Consistent marginals for the spin-(1, ½) XXZ chain

Each cell n ∈ ℤ has spins aₙ and bₙ of lengths 1 and ½ (ħ = 1), and

H = Σₙ [aˣₙbˣₙ + aʸₙbʸₙ + bˣₙaˣₙ₊₁ + bʸₙaʸₙ₊₁ + 3 (aᶻₙbᶻₙ + bᶻₙaᶻₙ₊₁)].

Bound the ground-state energy per cell, e, by requiring a cluster's density matrix to look translation invariant.

Gaps and percentages come from the printed, rounded numbers, unless stated otherwise.

On the consecutive sites a₁, b₁, a₂, b₂ (written a₁…b₂), sharing each term equally among its copies gives

K = (1/2) (aˣ₁bˣ₁ + aʸ₁bʸ₁ + aˣ₂bˣ₂ + aʸ₂bʸ₂) + bˣ₁aˣ₂ + bʸ₁aʸ₂ + (3/2) (aᶻ₁bᶻ₁ + aᶻ₂bᶻ₂) + 3 bᶻ₁aᶻ₂,

whose translates add up to H. The sectors of K begin at −2.728 for total Sᶻ = 0 (10 states), −3.2284 for ±1 (8), −1.736 for ±2 (4) and 3 for ±3 (1). So e ≥ −3.2284 (bounds are verified and rounded outwards). Averaged over translations, the true state has the same reduced density matrix (marginal) on a₁b₁ and a₂b₂, and minimizing ⟨K⟩ under that condition raises the bound to −3.1712. To see what matters, each row below requires one more operator to have the same mean on all its copies in the cluster. Each was picked for its gain and simplicity, from up to 13 tried at that step.

operator | copies' means in the previous optimal density matrix | e ≥ | part of the full gain so far | lost if only this row is dropped (from unrounded values)
(aᶻₙ)² | 0.991, 0.937 | −3.2045 | 42% | 34%
aᶻₙbᶻₙ | −0.444, −0.476 | −3.1726 | 98% | 51%
aˣₙbˣₙ + aʸₙbʸₙ | −0.158, −0.198 | −3.1712 | 100% | 2%

The multipliers of these conditions add terms that cancel between translates. Rounded, they give the certificate

K′ = 0.5 (aˣ₁bˣ₁ + aʸ₁bʸ₁) + 0.5 (aˣ₂bˣ₂ + aʸ₂bʸ₂) + bˣ₁aˣ₂ + bʸ₁aʸ₂ + 3 aᶻ₁bᶻ₁ + 3 bᶻ₁aᶻ₂ + 1.25 (aᶻ₁)² − 1.25 (aᶻ₂)².

On |1, ½, 0, −½⟩, |1, ½, −1, ½⟩, |1, −½, 1, −½⟩, |1, −½, 0, ½⟩, |0, ½, 1, −½⟩, |0, ½, 0, ½⟩, |0, −½, 1, ½⟩, |−1, ½, 1, ½⟩ the matrix is [[2.75, 0.25√2, 0.5√2, 0, 0, 0, 0, 0], [0.25√2, 0, 0, 0.5√2, 0, 0, 0, 0], [0.5√2, 0, −3, 0.25√2, 0.25√2, 0, 0, 0], [0, 0.5√2, 0.25√2, −0.25, 0, 0.25√2, 0, 0], [0, 0, 0.25√2, 0, 0.25, 0.25√2, 0, 0], [0, 0, 0, 0.25√2, 0.25√2, 0, 0.5√2, 0], [0, 0, 0, 0, 0, 0.5√2, −2.75, 0.25√2], [0, 0, 0, 0, 0, 0, 0.25√2, 0]]. The sectors of K′ begin at −3.156 for total Sᶻ = 0, −3.17302 for ±1, −3.123 for ±2 and 3 for ±3. So e ≥ −3.1731. The last row's −3.1712 uses the multipliers before rounding, in a separate certificate.

On b₁…b₃, equal shares give −3.25505, and equal marginals on b₁a₂b₂ and b₂a₃b₃ give −3.16607.

operator | copies' means in the previous optimal density matrix | e ≥ | part of the full gain so far | lost if only this row is dropped (from unrounded values)
aˣₙbˣₙ + aʸₙbʸₙ | −0.19, −0.33 | −3.24277 | 14% | 13%
aᶻₙbᶻₙ | −0.445, −0.479 | −3.20755 | 53% | 3%
bᶻₙ(aᶻₙ₊₁)²bᶻₙ₊₁ | 0.232, 0.217 | −3.17871 | 86% | under 0.1%
bˣₙaˣₙ₊₁ + bʸₙaʸₙ₊₁ | −0.25, −0.14 | −3.16982 | 96% | 13%
bᶻₙaᶻₙ₊₁ | −0.479, −0.463 | −3.16677 | 99% | 3%

Rounded, the multipliers of these conditions give

K″ = 0.75 (aˣ₂bˣ₂ + aʸ₂bʸ₂) + 0.25 (aˣ₃bˣ₃ + aʸ₃bʸ₃) + 0.25 (bˣ₁aˣ₂ + bʸ₁aʸ₂) + 0.75 (bˣ₂aˣ₃ + bʸ₂aʸ₃) + 3 aᶻ₂bᶻ₂ + 3 bᶻ₂aᶻ₃.

The multiplier of bᶻₙ(aᶻₙ₊₁)²bᶻₙ₊₁ rounds to zero. The sectors of K″ begin at −3.16761 for total Sᶻ = ±½, −3.147 for ±3/2, −3.122 for ±5/2 and 3 for ±7/2. So e ≥ −3.16761. The last row's −3.16677 uses the multipliers before rounding, and the full −3.16607 uses all the conditions, in separate certificates.

Matrix-product states of bond dimension χ give e ≤ −3.16531 (χ = 2), −3.165695 (χ = 4) and −3.165697 (χ = 8 to 32). The best product state found has −3.000000, so the correlation energy is about 0.165697. The table's three lower bounds impose no condition, equal means for the terms of H, and equal marginals. The gap from the third to −3.165697 is given relative to the correlation energy.

best cluster tried of each length | states | no condition | terms of H | marginals | gap | time
a₁b₁a₂ | 18 | −3.213 | −3.213 | −3.213 | 29% | 0.03 s
a₁…b₂ | 36 | −3.2284 | −3.191 | −3.1712 | 3.3% | 0.06 s
b₁…b₃ | 72 | −3.25505 | −3.16677 | −3.16607 | 0.23% | 0.07 s
a₁…b₃ | 216 | −3.206 | −3.16668 | −3.16584 | 0.086% | 0.2 s
b₁…b₄ | 432 | −3.225 | −3.16596 | −3.165703 | 0.0036% | 0.6 s

Hence −3.165703 ≤ e ≤ −3.165697. The lower bound comes from the marginals on b₁…b₄, by a separate certificate that is not printed. On b₁…b₄, operators outside H close 98% of the gap left at −3.16596.

uncertified mean | optimum on 4 spins | on 7 | trial state
aˣₙbˣₙ + aʸₙbʸₙ | −0.174 | −0.165 | −0.165
bˣₙaˣₙ₊₁ + bʸₙaʸₙ₊₁ | −0.175 | −0.165 | −0.165
aᶻₙbᶻₙ | −0.470 | −0.473 | −0.473
bᶻₙaᶻₙ₊₁ | −0.471 | −0.473 | −0.473
(aᶻₙ)² | 0.970 | 0.973 | 0.973

The optimum has entropy 1.02 bits on a₁…b₂ but 1.22 on a₁b₁, a drop that no translation-invariant state can have. On b₁…b₄ the drop is 0.029 bits.

With coefficient g on O = aᶻₙbᶻₙ + bᶻₙaᶻₙ₊₁, equal marginals within b₁…b₄ and freshly optimized trial states with χ ≤ 16 give:

g | e ≥ | e ≤ | product state | gap | ⟨O⟩ at the optimum | in the trial state
0.75 | −1.380 | −1.365 | −1.000 | 4.1% | −0.298 | −0.328
1.5 | −1.82249 | −1.82214 | −1.50000 | 0.11% | −0.803 | −0.805
3 | −3.165703 | −3.165697 | −3.000000 | 0.0036% | −0.946 | −0.946
4.5 | −4.610856 | −4.610855 | −4.500000 | 0.00090% | −0.975 | −0.975
6 | −6.083231 | −6.083230 | −6.000000 | 0.0012% | −0.986 | −0.986